A ring of 17 squares around 2/5 of a flux quantum

· · · · A ·
B C D E F ·
G ○ H ○ I ·
J ○ ○ ○ K L
M N O P Q ·

A flux f = 2/5 threads the hole ○, and the lettered unit squares are field-free, with Neumann walls. Bound the lowest eigenvalue λ₁ of the continuum magnetic Laplacian.

Bounds, including those on the difference between two levels, are rounded outwards (lower ones down, upper ones up). Gaps and that difference come from the printed bounds.

For an upper bound, let ψ have constant modulus, and let its phase change only across the strips from the hole to the outside: C, E, G, I, J, N, O and P of length 1; DH and KL of length 2. They add like resistors, to Σ1/length = 9, so λ₁ ≤ (4π/5)²/(17×9) ≤ 0.0413.

From below, split ψ into its means on the squares and a remainder, which costs at least π². That gives 1/λ₁ ≤ 1/a + 1/π², where a is the lowest level of the squares' graph Laplacian, with the phase 4π/5 on MN. Less 0.0259, that matrix has these Gaussian pivots:

square | neighbours | diagonal | pivot
A | F | 0.9741 | 0.974
B | C G | 1.9741 | 1.974
C | B D | 1.9741 | 1.468
D | C E H | 2.9741 | 2.293
E | D F | 1.9741 | 1.538
F | A E I | 2.9741 | 1.297
G | B J | 1.9741 | 1.219
H | D | 0.9741 | 0.314
I | F K | 1.9741 | 1.028
J | G M | 1.9741 | 1.019
K | I L Q | 2.9741 | 1.967
L | K | 0.9741 | 0.466
M | J N | 1.9741 | 0.957
N | M O | 1.9741 | 0.929
O | N P | 1.9741 | 0.898
P | O Q | 1.9741 | 0.860
Q | K P | 1.9741 | 6.9×10⁻⁵

All 17 are positive, so a > 0.0259 and λ₁ ≥ 0.0258. On Crouzeix–Raviart triangles of diameter h:

h | edges | Liu's bound | linear Ritz | gap/Ritz | time
1 | 119 | 0.0279 | 0.0335 | 17% | 20 ms
1/2 | 442 | 0.0293 | 0.0316 | 7.3% | 40 ms
1/4 | 1700 | 0.02995 | 0.03083 | 2.9% | 80 ms
1/8 | 6664 | 0.03020 | 0.03055 | 1.1% | 0.3 s

Given Liu's bound on a higher level, Lehmann–Goerisch with quartic elements encloses two.

f | graph bound | given | λ₁ | λ₂ | strips' bound
1/10 | 0.00164 | λ₃ ≥ 0.224 | 0.001945 to 0.001946 | 0.1555 to 0.1556 | π²/3825 ≤ 0.00259
1/5 | 0.00660 | λ₃ ≥ 0.264 | 0.007759 to 0.007760 | 0.1241 to 0.1242 | 4π²/3825 ≤ 0.0104
3/10 | 0.0146 | λ₃ ≥ 0.305 | 0.01735 to 0.01736 | 0.09602 to 0.09604 | π²/425 ≤ 0.0233
2/5 | 0.0258 | λ₃ ≥ 0.347 | 0.03037 to 0.03038 | 0.07186 to 0.07187 | 16π²/3825 ≤ 0.0413
9/20 | 0.0318 | λ₃ ≥ 0.366 | 0.03749 to 0.03750 | 0.06194 to 0.06195 | 9π²/1700 ≤ 0.0523
1/2 | 0.0357 | λ₃ ≥ 0.375 | 0.04179 to 0.04180 | 0.05671 to 0.05672 | π²/153 ≤ 0.0646

At f = 1/2 they avoid crossing by 0.0149 to 0.0150, and the lower quartic state has these probabilities, in percent and uncertified:

   ·    ·    ·    · 11.4    ·
 4.0  6.0  8.4  9.9 10.6    ·
 2.1    ○  8.8    ○  9.6    ·
 0.5    ○    ○    ○  8.0  8.5
<0.1  0.3  1.7  4.0  6.2    ·